A bulk donor with Rashba coupling, in a Zeeman field

In effective atomic units, H = ½p² + 1.5(σ_xp_y − σ_yp_x) − 0.05σ_z − 1/r, with Pauli matrices σ. Enclose E, the second level with J_z = L_z + σ_z/2 = 1/2 and even parity in z, in the 3D continuum.

Bounds, including intermediate ones, are rounded outwards (lower ones down, upper ones up). Gaps and percentages come from the printed numbers.

Without the attraction, H₀ has the lowest band ½p² − √((1.5p_y)² + (1.5p_x)² + 0.05²). At its minimum the spin makes an angle with the field whose cosine is 1/45, and the energy is E₀ = −1.5²/2 − 0.05²/4.5 ≈ −1.12556.

Giving 0.125p² to the attraction puts its second level in this sector, n = 2, at −0.125/0.25. Then the band of H₀ − 0.125p² starts at −1.5²/1.5 − 0.75·0.05²/4.5 ≥ −1.5005. Together, E ≥ −2.0005.

To prove E ≥ ε, show that H − ε has at most one negative eigenvalue. For a share t of the kinetic energy, write H − ε = [t(p² + λ²)/2 − 1/r] + W. The bracket is diagonal in the Sturmians, which are Coulomb functions with the common exponent λ and ⟨1/r⟩ = 1. Its entries are tλn − 1, with n = radial nodes + ℓ + 1, so only the first few are negative. If W ≥ 0, then W ≥ WP(PWP)⁻¹PW for any projector P (Aronszajn), and with P on a few Sturmians that leaves a finite matrix.

Now P takes all Sturmians with n ≤ N. The upper bound is Rayleigh–Ritz's in the same shells, with its own λ, and both are checked in interval arithmetic.
N | functions | λ | t | lower | upper | gap/binding | seconds, given λ
2 | 3 | 1.9 | 0.2 | −1.77 | −0.1 | 8.1 | 0.009
3 | 6 | 1.7 | 0.18 | −1.64 | −0.83 | 3.9 | 0.009
5 | 15 | 1.7 | 0.13 | −1.49 | −1.18 | 1.5 | 0.01
7 | 28 | 1.7 | 0.1 | −1.404 | −1.282 | 0.59 | 0.01
10 | 55 | 1.7 | 0.083 | −1.351 | −1.3226 | 0.14 | 0.01
14 | 105 | 1.7 | 0.078 | −1.3341 | −1.33154 | 0.012 | 0.02
20 | 210 | 1.7 | 0.077 | −1.332541 | −1.332494 | 2.3e-4 | 0.04
28 | 406 | 1.7 | 0.077 | −1.33251585 | −1.33251569 | 7.7e-7 | 0.2
With E₀ = −1013/900, the binding energy obeys 0.20696013 ≤ E₀ − E ≤ 0.20696030, and relative gaps use its lower end. The earlier lower bound falls short of the best upper one by 323% (shared kinetic energy).

Keeping only the lowest angular momenta, at N = 20 and the same λ, with t searched afresh:
max ℓ | its weight in ψ at N = 28 (uncertified) | lower | upper
0 | 0.2638 | −1.77 | −0.1
1 | 0.3240 | −1.61 | −1.04
2 | 0.1694 | −1.52 | −1.19
3 | 0.1114 | −1.46 | −1.274
4 | 0.0603 | −1.416 | −1.301

The best Ritz function's moments (uncertified) are ⟨1/r⟩ ≈ 0.391, ⟨r⟩ ≈ 3.36, ⟨σ_xp_y − σ_yp_x⟩ ≈ −1.51 and ⟨σ_z⟩ ≈ 0.0355.

Other levels, bounded the same way:
sector | level | lower | upper | level − E ≥ | ≤
J_z = −1/2, even in z | 1 | −1.95871 | −1.95870 | −0.62620 | −0.62618
J_z = 3/2, even in z | 1 | −1.57473 | −1.57471 | −0.24222 | −0.24219
J_z = −3/2, even in z | 1 | −1.57088 | −1.57087 | −0.23837 | −0.23835
J_z = 1/2, even in z | 1 | −1.97294 | −1.97293 | −0.64043 | −0.64041

Varying the Zeeman field:
Zeeman field | E₀ | binding at least | at most
0 | −1.125 | 0.20636 | 0.20637
0.025 | −1.125 | 0.20664 | 0.20665
0.05 | −1013/900 | 0.20696 | 0.20697
0.1 | −2029/1800 | 0.20769 | 0.20770
0.2 | −2041/1800 | 0.20960 | 0.20961